Adding strictly correlated electrons to 7 sites of a square lattice

A finite lattice model has any number of electrons, at most one per site. The sites are A (0,0), B (1,0), C (2,0), D (3,0), E (1,1), F (2,1), G (1,2):

  A B C D
    E F
    G

The gate-screened pair energy 100(1/r − 1/√(r² + 36)) is rounded to w = 84, 54, 34, 29, 20, 18 at squared distances r² = 1, 2, 4, 5, 8, 9. For 0 ≤ x ≤ 0.9 the mean occupations are ρ = A x, B 0.3, C 0.1 + x, D 0.8, E 0.7, F 0.4, G 0.1 + x. A plan is a mixture of configurations (lists of occupied sites) with these means, and V(x) is the least mean repulsion of any plan.

The pair energies are
   B  C  D  E  F  G
A 84 34 18 54 29 29
B    84 34 84 54 34
C       84 54 84 29
D          29 54 20
E             84 84
F                54

Lower bounds. For a potential u on the sites, let c be the least of repulsion minus summed u over the 128 configurations. Averaging over a plan gives V(x) ≥ c + Σ u_i ρ_i(x), a line of slope u_A + u_C + u_G. Each u below is optimal at the stated x, and a configuration that attains c is in brackets.
1. At x = 0, u = (72, 113, 113, 88, 138, 138, 84) has c = 101 − 298 = −197 (ADE) and Σuρ = 275.8 + 269x, so V ≥ 78.8 + 269x.
2. At x = 0.9, u = (189, 285, 310, 205, 305, 305, 216) has c = 515 − 1305 = −790 (ABCFG) and Σuρ = 637.6 + 715x, so V ≥ −152.4 + 715x.
3. Lines 1 and 2 cross at x ≈ 0.52, where u = (117, 179, 204, 133, 224, 199, 144) has c = 273 − 678 = −405 (ACDE) and Σuρ = 431.3 + 465x, so V ≥ 26.3 + 465x.
4. Lines 1 and 3 cross at x ≈ 0.27, where u = (96, 142, 162, 121, 180, 162, 121) has c = 142 − 438 = −296 (ACE) and Σuρ = 358.5 + 379x, so V ≥ 62.5 + 379x.
5. Lines 2 and 3 cross at x ≈ 0.71, where u = (160, 249, 274, 185, 251, 251, 162) has c = 410 − 1007 = −597 (ABDFG) and Σuρ = 542.4 + 596x, so V ≥ −54.6 + 596x.
6. Lines 1 and 4 cross at x ≈ 0.15, where u = (88, 129, 154, 113, 154, 154, 100) has c = 142 − 396 = −254 (ACE) and Σuρ = 323.9 + 342x, so V ≥ 69.9 + 342x.
7. Lines 3 and 4 cross at x ≈ 0.42, where u = (106, 152, 172, 133, 197, 167, 133) has c = 273 − 608 = −335 (ACDE) and Σuρ = 387.2 + 411x, so V ≥ 52.2 + 411x.
8. Lines 3 and 5 cross at x ≈ 0.62, where u = (135, 215, 240, 151, 242, 217, 162) has c = 435 − 930 = −495 (ACDEG) and Σuρ = 481.7 + 537x, so V ≥ −13.3 + 537x.
9. Lines 2 and 5 cross at x ≈ 0.82, where u = (176, 272, 297, 192, 292, 292, 203) has c = 515 − 1240 = −725 (ABCFG) and Σuρ = 606.4 + 676x, so V ≥ −118.6 + 676x.
10. Lines 1 and 6 cross at x ≈ 0.12, where u = (72, 113, 138, 113, 138, 138, 84) has c = 101 − 323 = −222 (ADE) and Σuρ = 298.3 + 294x, so V ≥ 76.3 + 294x.
11. Lines 4 and 7 cross at x ≈ 0.32, where u = (101, 147, 167, 126, 190, 167, 126) has c = 142 − 458 = −316 (ACE) and Σuρ = 374 + 394x, so V ≥ 58 + 394x.
12. Lines 3 and 7 cross at x ≈ 0.48, where u = (117, 163, 183, 133, 208, 178, 144) has c = 273 − 641 = −368 (ACDE) and Σuρ = 404.8 + 444x, so V ≥ 36.8 + 444x.
13. Lines 3 and 8 cross at x = 0.55, where u = (135, 197, 222, 151, 242, 217, 162) has c = 435 − 912 = −477 (ACDEG) and Σuρ = 474.5 + 519x, so V ≥ −2.5 + 519x.
14. Lines 7 and 11 cross at x ≈ 0.34, where u = (106, 152, 172, 131, 195, 167, 131) has c = 273 − 604 = −331 (ACDE) and Σuρ = 384 + 409x, so V ≥ 53 + 409x.

Upper bounds. At both ends, and wherever the highest line changes, a plan attains it:
x = 0: 0.4 DE + 0.2 DEF + 0.1 BDF + 0.1 BDG + 0.1 BF + 0.1 CE costs 0.4·29 + 0.2·167 + 0.1·142 + 0.1·88 + 0.1·54 + 0.1·54 = 78.8.
Lines 1 and 10, x = 2.5/25 = 0.1: 0.3 DEF + 0.2 BDG + 0.2 CE + 0.1 ADE + 0.1 BDF + 0.1 DE costs 0.3·167 + 0.2·88 + 0.2·54 + 0.1·101 + 0.1·142 + 0.1·29 = 105.7.
Lines 10 and 6, x = 6.4/48 = 2/15: 1/3 DEF + 7/30 BDG + 0.2 CE + 2/15 ADE + 1/15 BDF + 1/30 CDE costs (1/3)·167 + (7/30)·88 + 0.2·54 + (2/15)·101 + (1/15)·142 + (1/30)·167 = 115.5.
Lines 6 and 4, x = 7.4/37 = 0.2: 0.4 DEF + 0.3 BDG + 0.2 ACE + 0.1 CDE costs 0.4·167 + 0.3·88 + 0.2·142 + 0.1·167 = 138.3.
Lines 4 and 11, x = 4.5/15 = 0.3: 0.3 BDFG + 0.2 ADE + 0.2 CDE + 0.1 ACE + 0.1 CEG + 0.1 DEF costs 0.3·250 + 0.2·101 + 0.2·167 + 0.1·142 + 0.1·167 + 0.1·167 = 176.2.
Lines 11 and 14, x = 5/15 = 1/3: 0.3 BDFG + 7/30 CDE + 1/6 ADE + 2/15 CEG + 0.1 ADEF + 1/15 ACE costs 0.3·250 + (7/30)·167 + (1/6)·101 + (2/15)·167 + 0.1·268 + (1/15)·142 = 568/3.
Lines 14 and 7, x = 0.8/2 = 0.4: 0.3 BDFG + 0.2 ACDE + 0.2 CEG + 0.1 ADE + 0.1 ADEF + 0.1 CDE costs 0.3·250 + 0.2·273 + 0.2·167 + 0.1·101 + 0.1·268 + 0.1·167 = 216.6.
Lines 7 and 12, x = 15.4/33 = 7/15: 1/3 ACDE + 0.3 BDFG + 0.2 CEG + 0.1 ADEF + 1/30 ADEG + 1/30 CDEG costs (1/3)·273 + 0.3·250 + 0.2·167 + 0.1·268 + (1/30)·234 + (1/30)·300 = 244.
Lines 12 and 3, x = 10.5/21 = 0.5: 0.3 ACDE + 0.3 BDFG + 0.1 ACEG + 0.1 ADEF + 0.1 CDEG + 0.1 CEG costs 0.3·273 + 0.3·250 + 0.1·284 + 0.1·268 + 0.1·300 + 0.1·167 = 258.8.
Lines 3 and 13, x = 28.8/54 = 8/15: 0.3 BDFG + 4/15 ACDE + 1/6 ACEG + 1/6 CDEG + 1/15 ADEF + 1/30 ACEF costs 0.3·250 + (4/15)·273 + (1/6)·284 + (1/6)·300 + (1/15)·268 + (1/30)·339 = 274.3.
Lines 13 and 8, x = 10.8/18 = 0.6: 0.3 BDFG + 0.2 ACDE + 0.2 ACDEG + 0.1 ACEF + 0.1 ACEG + 0.1 CDEG costs 0.3·250 + 0.2·273 + 0.2·435 + 0.1·339 + 0.1·284 + 0.1·300 = 308.9.
Lines 8 and 5, x = 41.3/59 = 0.7: 0.5 ACDEG + 0.2 BDFG + 0.1 ACDE + 0.1 ACEF + 0.1 BCFG costs 0.5·435 + 0.2·250 + 0.1·273 + 0.1·339 + 0.1·339 = 362.6.
Lines 5 and 9, x = 64/80 = 0.8: 0.6 ACDEG + 0.2 BCFG + 0.1 ABDFG + 0.1 ACDEF costs 0.6·435 + 0.2·339 + 0.1·410 + 0.1·524 = 422.2.
Lines 9 and 2, x = 33.8/39 = 13/15: 0.6 ACDEG + 2/15 ABCFG + 2/15 BCDFG + 1/15 ACEFG + 1/30 ABDFG + 1/30 ACDEF costs 0.6·435 + (2/15)·515 + (2/15)·531 + (1/15)·535 + (1/30)·410 + (1/30)·524 = 7009/15.
x = 0.9: 0.6 ACDEG + 0.2 ABCFG + 0.1 ACDEFG + 0.1 BCDFG costs 0.6·435 + 0.2·515 + 0.1·740 + 0.1·531 = 491.1.
Mixing neighbouring plans attains it in between, so V is exact throughout. Its greatest sag below its end-to-end chord is 49.06, and relative to that the largest gap was 100% with 2 lines, 27% with 3, 26% with 4, 9.9% with 5 to 7, 3.6% with 8, 1.8% with 9 to 12 and 0.24% with 13.

At a kink two potentials are optimal, so their difference stops a combination of counts n from fluctuating:
x | slope | in every optimal plan
0.1 | 269 → 294 | n(CD) = 1
2/15 | 294 → 342 | n(ABCEFG) = 2
0.2 | 342 → 379 | 26n(E) + 21n(G) + 13n(B) + 8n(ACDF) = 42, and also n(EG) = 1
0.3 | 379 → 394 | 2n(E) + n(ABCDFG) = 4
1/3 | 394 → 409 | n(ABCDEG) = 3
0.4 | 409 → 411 | n(DEG) = 2
7/15 | 411 → 444 | n(ABCEFG) = 3
0.5 | 444 → 465 | 21n(CF) + 16n(BE) = 37
8/15 | 465 → 519 | n(ABCDEFG) = 4
0.6 | 519 → 537 | n(BC) = 1
0.7 | 537 → 596 | 34n(BCDF) + 25n(A) + 9n(E) = 102, and also n(AB) = 1
0.8 | 596 → 676 | 41n(EFG) + 23n(BC) + 16n(A) + 7n(D) = 128, and also n(ABC) = 2
13/15 | 676 → 715 | n(ABCDEFG) = 5
For any bias b between 596 and 676, V(x) − bx is least at x = 0.8. Of the slope's overall rise of 446, the kinks where the total number is sharp carry 37 at x = 0.2 (three electrons), 54 at x = 8/15 (four electrons) and 39 at x = 13/15 (five electrons).